The best order of 6 unequal ions in a quartic well

6 classical particles move on the x axis: 2 of kind A (charge q = 2, trap energy 0.5x⁴), 1 of kind B (charge q = 3, trap energy 0.75x⁴), 2 of kind C (charge q = 4, trap energy x⁴) and 1 of kind D (charge q = 6, trap energy 1.5x⁴). A pair at distance r adds qq′/r. Find the order in the ground state, and enclose its energy E₀.

Bounds, including the cost of other orders, are rounded outwards (lower ones down, upper ones up), and the closest rival's energy down and its slack up. Percentages come from the printed bounds.

In a fixed order each pair energy is convex in x′ − x, so it lies above its tangent at trial positions, a constant force qq′/r². The particles then decouple. With G the net force on one from the others, minimizing qx⁴/4 − Gx gives E ≥ E_trial − Σ [qx⁴/4 − Gx + ¾(G⁴/q)^(1/3)] for that whole order. Take ACCBDA at −2.174, −1.452, −0.556, 0.319, 1.303, 2.158. For each later particle, a row gives the distance, the pair energy and the force on that particle.
A₁ | 0.722, 11.08033, 15.3467 | 1.618, 4.94438, 3.0559 | 2.493, 2.40674, 0.9654 | 3.477, 3.45125, 0.9926 | 4.332, 0.92336, 0.2131
C₂ | 0.896, 17.85714, 19.9298 | 1.771, 6.77583, 3.826 | 2.755, 8.71143, 3.162 | 3.61, 2.21607, 0.6139
C₃ | 0.875, 13.71429, 15.6735 | 1.859, 12.91017, 6.9447 | 2.714, 2.94768, 1.0861
B₄ | 0.984, 18.29268, 18.5901 | 1.839, 3.26264, 1.7741
D₅ | 0.855, 14.03509, 16.4153
particle | G | qx³ | slack
A₁ | −20.5737 | −20.5498 | 1.0×10⁻⁵
C₂ | −12.185 | −12.245 | 7.1×10⁻⁵
C₃ | −0.7186 | −0.6875 | 0.00013
B₄ | 0.1007 | 0.0974 | 6.0×10⁻⁶
D₅ | 13.2741 | 13.2735 | 6.5×10⁻⁹
A₆ | 20.1025 | 20.0995 | 1.7×10⁻⁷
The rows' pair energies sum to 22.80606 + 35.56047 + 29.57214 + 21.55532 + 14.03509, and the trap adds 30.88461. The minimum for ACCBDA is therefore in [154.41347, 154.41369].

trial for ACCBDA | lower | upper | gap/E₀
equal spacing 0.9 from −2.35, matched to the equilibrium | 146.2 | 155.8 | 6.2%
equilibrium rounded to 0.1 | 153.63 | 154.57 | 0.61%
equilibrium rounded to 0.01 | 154.22 | 154.42 | 0.13%
equilibrium rounded to 0.001 | 154.41347 | 154.41369 | 0.00014%

The closest rival, ADABCC, taken at −2.1638, −1.3137, −0.4521, 0.2315, 1.065, 1.9394, has the unbalanced forces 0.003, −0.005, 0.001, −0.0002, −0.001, 0.004, so it can't go below its energy less its slack, 154.4308 − 0.0001 = 154.4307. Certifying all 90 orders (up to reflection) at their equilibria, in interval arithmetic, took 0.2 s. The table has the lowest 14 and the highest two.
rank | order | spacings | E, at least
1 | ACCBDA | 0.72, 0.90, 0.88, 0.98, 0.86 | 154.41367
2 | ADABCC | 0.85, 0.86, 0.68, 0.83, 0.87 | 154.4308
3 | ADBACC | 0.85, 0.97, 0.68, 0.73, 0.87 | 154.4789
4 | ADACCB | 0.85, 0.87, 0.77, 0.91, 0.80 | 154.5032
5 | ACBCDA | 0.72, 0.81, 0.87, 1.07, 0.86 | 154.575
6 | ADACBC | 0.85, 0.87, 0.77, 0.82, 0.79 | 154.641
7 | ACCADB | 0.72, 0.89, 0.77, 0.89, 0.94 | 154.666
8 | ADCACB | 0.85, 1.07, 0.76, 0.73, 0.80 | 154.679
9 | ACCABD | 0.72, 0.88, 0.75, 0.67, 0.93 | 154.755
10 | BDAACC | 0.93, 0.87, 0.59, 0.73, 0.87 | 154.799
11 | ACBACD | 0.71, 0.79, 0.67, 0.75, 1.02 | 154.807
12 | ACCBAD | 0.72, 0.88, 0.85, 0.66, 0.83 | 154.829
13 | ADBCAC | 0.85, 0.98, 0.86, 0.72, 0.70 | 154.838
14 | ADCABC | 0.85, 1.06, 0.75, 0.65, 0.79 | 154.878
89 | AABDCC | 0.55, 0.62, 0.98, 1.09, 0.89 | 156.41
90 | BAADCC | 0.62, 0.55, 0.86, 1.08, 0.89 | 156.52
The first equilibrium's energy is at most 154.41368. So 154.41367 ≤ E₀ ≤ 154.41368, and the ground state is ACCBDA. Any inequivalent order costs at least 0.017 more, about 0.011% of E₀.